Bose–Bose mixture on the fluorite lattice at filling 1/4 + 1/4

Each site of the infinite fluorite lattice (fcc A sites, bonded to B sites in all the tetrahedral holes) holds any number of bosons a and b, with n = n_a + n_b. An A site (1/3 of all) has 8 neighbours, and a B site has 4 neighbours.
H = −Σ_⟨ij⟩ K_ij + Σ u_i, with K_ij = a_i†a_j + ½b_i†b_j + h.c. and u = (5/2)n_a(n_a − 1) + (5/2)n_b(n_b − 1) + (5/4)n_a n_b.
Bound e, the lowest energy per site at mean density ⟨n_a⟩ = 1/4 and ⟨n_b⟩ = 1/4.

Bounds and percentage ranges are rounded outwards (lower ends down, upper ends up), and the tail's coefficients down. Gaps and other percentages come from the printed numbers.

Anderson's bound writes H as a sum of overlapping cluster Hamiltonians h, each at least its lowest level. A chemical potential handles the density: replacing u by v = u + 5.06n_a + 2.23n_b shifts e by 1.8225. Each h conserves N = Σ n, so small N can be diagonalized (levels at or near the minimum are rounded down, to certified floors). For the tail of large N, h is bounded by a sum of one-site floors, since K_ij ≤ κ_i + κ_j with κ = n_a + ½n_b, and minimizing over the composition gives u ≥ (25/16)n² − (5/2)n. Of the coefficients of n_a and n_b, the lower is used for n.
A bond, from A to B, has h = −K₁₂ + (1/8)v₁ + ¼v₂. On |0, ab⟩, |b, a⟩, |a, b⟩, |ab, 0⟩ it is [2.135, −1/2, −1, 0; −1/2, 1.54375, 0, −1; −1, 0, 1.19, −1/2; 0, −1, −1/2, 1.0675]. For N = 0…4 the lowest levels, with their (N_a, N_b), are 0, −0.101 (0, 1), −0.1003 (1, 1), 0.239 (1, 2), 0.723 (2, 2). For whole n the floor is 0.19531n² − 0.68n ≥ 0.6n − 2.08221 on A and 0.39062n² − 0.5675n ≥ 0.6n − 0.77688 on B, so h ≥ 0.6N − 2.85909, which is at least 0.1409 from N = 5 on. So e ≥ −1.8225 + 8/3 × (−0.101) ≥ −2.092.

Trial states bound e from above. The best Gutzwiller product of one-site states that was found has probabilities P(0), P(1), … ≈ 0.454, 0.420, 0.113, 0.012, 0.001, <0.001, … with |⟨a⟩| = 0.58 and |⟨b⟩| = 0.56 on A, and 0.639, 0.317, 0.042, 0.002, <0.001, … with |⟨a⟩| = 0.44 and |⟨b⟩| = 0.44 on B. From its unrounded amplitudes, on-site energy 0.211 and hopping −2.035 give e ≤ −1.824. Products of clusters of 2 and 1 sites, holding 1/8 of the bonds, give −1.825. Those of 3 sites, holding 1/4 of the bonds, give −1.827.

In the table, a cluster's bonds first have equal weights within a class, each with its share of its ends. Then each u, n_a, n_b and bond gets its own weight. The chemical potential is optimized for every entry. Sectors up to the listed N are certified one by one, on symmetric states, which hold the lowest level by Perron–Frobenius. Gaps from the reweighted bounds to −1.827 are relative to T = 2.03, the size of the hopping energy in the cluster product.
clusters | sites | N ≤ | states in the largest sector | e ≥ (equal) | e ≥ (reweighted) | gap | seconds
bonds | 2 | 18 | 100 | −2.091 | −2.091 | 13% | 0.7
pairs of adjacent bonds | 3, 3 | 8 | 117 | −2.047 | −2.042 | 11% | 0.7
4-rings | 4 | 10 | 856 | −2.002 | −2.002 | 8.6% | 0.8

At the optimum the 4-site cluster has N = 2 and 3 with weights 0.82 and 0.18. Thus −2.002 ≤ e ≤ −1.827, and the Gutzwiller bound is too high by 0.14% to 8.8% of T.

With the hopping scaled by s, using reweighted 4-rings:
s | e ≥ | Gutzwiller e ≤
1/4 | −0.453 | −0.365
1/2 | −0.961 | −0.828
3/4 | −1.479 | −1.319
5/4 | −2.527 | −2.336
3/2 | −3.054 | −2.852
2 | −4.109 | −3.893
As e is concave in s, the true hopping energy at s = 1 is at least (−4.109 + 1.827)/1 = −2.282 and at most (−1.827 + 0.453)/0.75 = −1.832.